Sturmian bounds for LiHeH₄⁸⁺ as a piece of the triangular lattice

Nuclei 1–6, of charges 2, 1, 1, 1, 1, 3, are fixed in the xy plane at (0,3), (1,2), (3,0), (3,2), (4,1) and (6,1), with x in units of 0.3 and y in units of 0.3√3. An electron in ℝ³, at distances r₁, …, r₆ from them, has H = −½Δ − 2/r₁ − 1/r₂ − 1/r₃ − 1/r₄ − 1/r₅ − 3/r₆ in atomic units. We enclose its ground energy E.

Bounds are rounded outwards (lower ones down, upper ones up), and the ratios Mv/v up for E's lower bound and down for its upper one. Gaps and percentages of −E come from the printed bounds.

The point group is Cs, and no two sites are equivalent. The table gives the distances Rᵢⱼ, the potential of the other charges Zⱼ, and ⟨H⟩ (rounded up) in each nucleus's own 1s orbital. Distances, overlaps and matrices are shown rounded, but used unrounded.
site | to 1 | to 2 | to 3 | to 4 | to 5 | to 6 | Σ Zⱼ/Rᵢⱼ | 1s energy
1 | 0 | 0.6 | 1.8 | 1.04 | 1.59 | 2.08 | 5.26 | −6.87
2 | 0.6 | 0 | 1.2 | 0.6 | 1.04 | 1.59 | 8.69 | −6.15
3 | 1.8 | 1.2 | 0 | 1.04 | 0.6 | 1.04 | 7.46 | −5.92
4 | 1.04 | 0.6 | 1.04 | 0 | 0.6 | 1.04 | 9.11 | −6.52
5 | 1.59 | 1.04 | 0.6 | 0.6 | 0 | 0.6 | 10.6 | −6.65
6 | 2.08 | 1.59 | 1.04 | 1.04 | 0.6 | 0 | 5.18 | −9.54
Site 6 gives E ≤ −9.54, and merging all 9 units of charge gives E ≥ −40.5.

In the inner product of −½Δ + k²/2, k/rᵢ = Σₙ Pᵢₙ/n, where Pᵢₙ projects on the n² Sturmians of shell n about site i (hydrogen orbitals, all with exponent k). So H ≥ −k²/2 exactly when K = Σ ZᵢPᵢₙ/n is at most k (Birman–Schwinger). Past shell N, replacing 1/n by 1/(N+1) raises K and gives a lower bound on E, while replacing it by 0 gives an upper bound. As Σₙ Pᵢₙ = 1, either leaves a finite matrix.

For N = 1, K ≤ 4.5 + ½Σ ZᵢPᵢ₁, and that sum's nonzero eigenvalues are those of Mᵢⱼ = S(Rᵢⱼ)Zⱼ, with the overlap S(R) = (1+kR)e^(−kR). For a positive v, the top one lies between the least and greatest (Mv)ᵢ/vᵢ (Collatz–Wielandt). At k = 6.1, S(0.6) = 0.120, S(1.04) = 0.013, S(1.2) = 0.0055, S(1.59) = 0.00067 and the rest are under 0.0005. Here are M and a v:
M | 1 | 2 | 3 | 4 | 5 | 6 | v | Mv/v
1 | 2 | 0.120 | <0.001 | 0.013 | 0.001 | <0.001 | 1 | 2.134
2 | 0.240 | 1 | 0.006 | 0.120 | 0.013 | 0.002 | 1 | 1.381
3 | <0.001 | 0.006 | 1 | 0.013 | 0.120 | 0.039 | 1 | 1.178
4 | 0.026 | 0.120 | 0.013 | 1 | 0.120 | 0.039 | 1 | 1.318
5 | 0.001 | 0.013 | 0.120 | 0.120 | 1 | 0.360 | 1 | 1.614
6 | <0.001 | 0.001 | 0.013 | 0.013 | 0.120 | 3 | 1 | 3.147
So K ≤ 4.5 + 3.147/2 ≤ 6.1, and E ≥ −18.605.
For the upper bound, K ≥ Σ ZᵢPᵢ₁. At k = 3.3, S(0.6) = 0.411, S(1.04) = 0.144, S(1.2) = 0.095, S(1.59) = 0.033, S(1.8) = 0.018 and S(2.08) = 0.0083. Here are M and a v:
M | 1 | 2 | 3 | 4 | 5 | 6 | v | Mv/v
1 | 2 | 0.411 | 0.018 | 0.144 | 0.033 | 0.025 | 1 | 3.980
2 | 0.823 | 1 | 0.095 | 0.411 | 0.144 | 0.099 | 2 | 3.474
3 | 0.037 | 0.095 | 1 | 0.144 | 0.411 | 0.431 | 3 | 3.949
4 | 0.287 | 0.411 | 0.144 | 1 | 0.411 | 0.431 | 4 | 3.396
5 | 0.066 | 0.144 | 0.411 | 0.411 | 1 | 1.234 | 7 | 3.577
6 | 0.017 | 0.033 | 0.144 | 0.144 | 0.411 | 3 | 12 | 3.330
So K reaches 3.330 ≥ 3.3, and E ≤ −5.445.

More shells, with k tuned, give these bounds in interval arithmetic. Only functions invariant under Cs are needed, as the ground state is positive.
N | functions | tail 9/(N+1) | lower | upper | gap/(−E) | time
1 | 6 | 9/2 | −18.1 | −5.6 | 124% | 70 ms
2 | 24 | 3 | −13.1 | −7.3 | 58% | 70 ms
3 | 60 | 9/4 | −11.4 | −8.5 | 29% | 80 ms
4 | 120 | 9/5 | −10.7 | −9.2 | 15% | 0.1 s
6 | 336 | 9/7 | −10.28 | −9.81 | 4.7% | 0.2 s
8 | 720 | 1 | −10.19 | −9.97 | 2.2% | 1.1 s
11 | 1716 | 3/4 | −10.138 | −10.053 | 0.85% | 6.7 s
From N = 6 to 11 the gap falls like N^−2.8. The upper bound passes site 6's −9.54 by N = 6. An uncertified Ritz calculation in 312 Gaussians gives −10.106.

A cut only misprices the weight beyond it. Here, uncertified, are the N = 11 trial state's weights ⟨Pᵢₙ⟩ in percent, the Gaussians' ⟨1/rᵢ⟩ = −∂E/∂Zᵢ, and the same derivative of the N = 2 lower bound.
site | n=1 | 2 | 3 | 4 | 5 | 6 | 7 | n>7 | ⟨1/rᵢ⟩ | at N=2
1 | 0.4 | 1.6 | 5.7 | 14.1 | 22.7 | 21.1 | 11.1 | 23.3 | 0.572 | 1.57
2 | 2.3 | 7.9 | 19.0 | 26.5 | 19.3 | 8.4 | 4.8 | 11.8 | 0.812 | 1.58
3 | 6.3 | 25.0 | 36.8 | 17.4 | 4.9 | 3.1 | 1.5 | 5.0 | 1.17 | 1.64
4 | 11.2 | 26.2 | 32.7 | 15.6 | 5.0 | 2.8 | 1.6 | 4.9 | 1.28 | 1.64
5 | 38.6 | 40.2 | 13.0 | 3.4 | 1.5 | 0.9 | 0.5 | 1.9 | 2.02 | 2.12
6 | 66.5 | 22.7 | 8.1 | 1.8 | 0.4 | 0.2 | 0.1 | 0.2 | 2.63 | 4.64
So ⟨−½Δ⟩ ≈ −10.11 + 2×0.572 + 0.812 + 1.17 + 1.28 + 2.02 + 3×2.63 ≈ 4.2. Cutting only some sites from 8 shells to 2 drops the lower bound from −10.19 to −11.37 for {1} (12% of −E), −10.57 for {2} (3.8%), −10.37 for {3} (1.8%), −10.36 for {4} (1.7%), −10.25 for {5} (0.60%) and −10.22 for {6} (0.30%).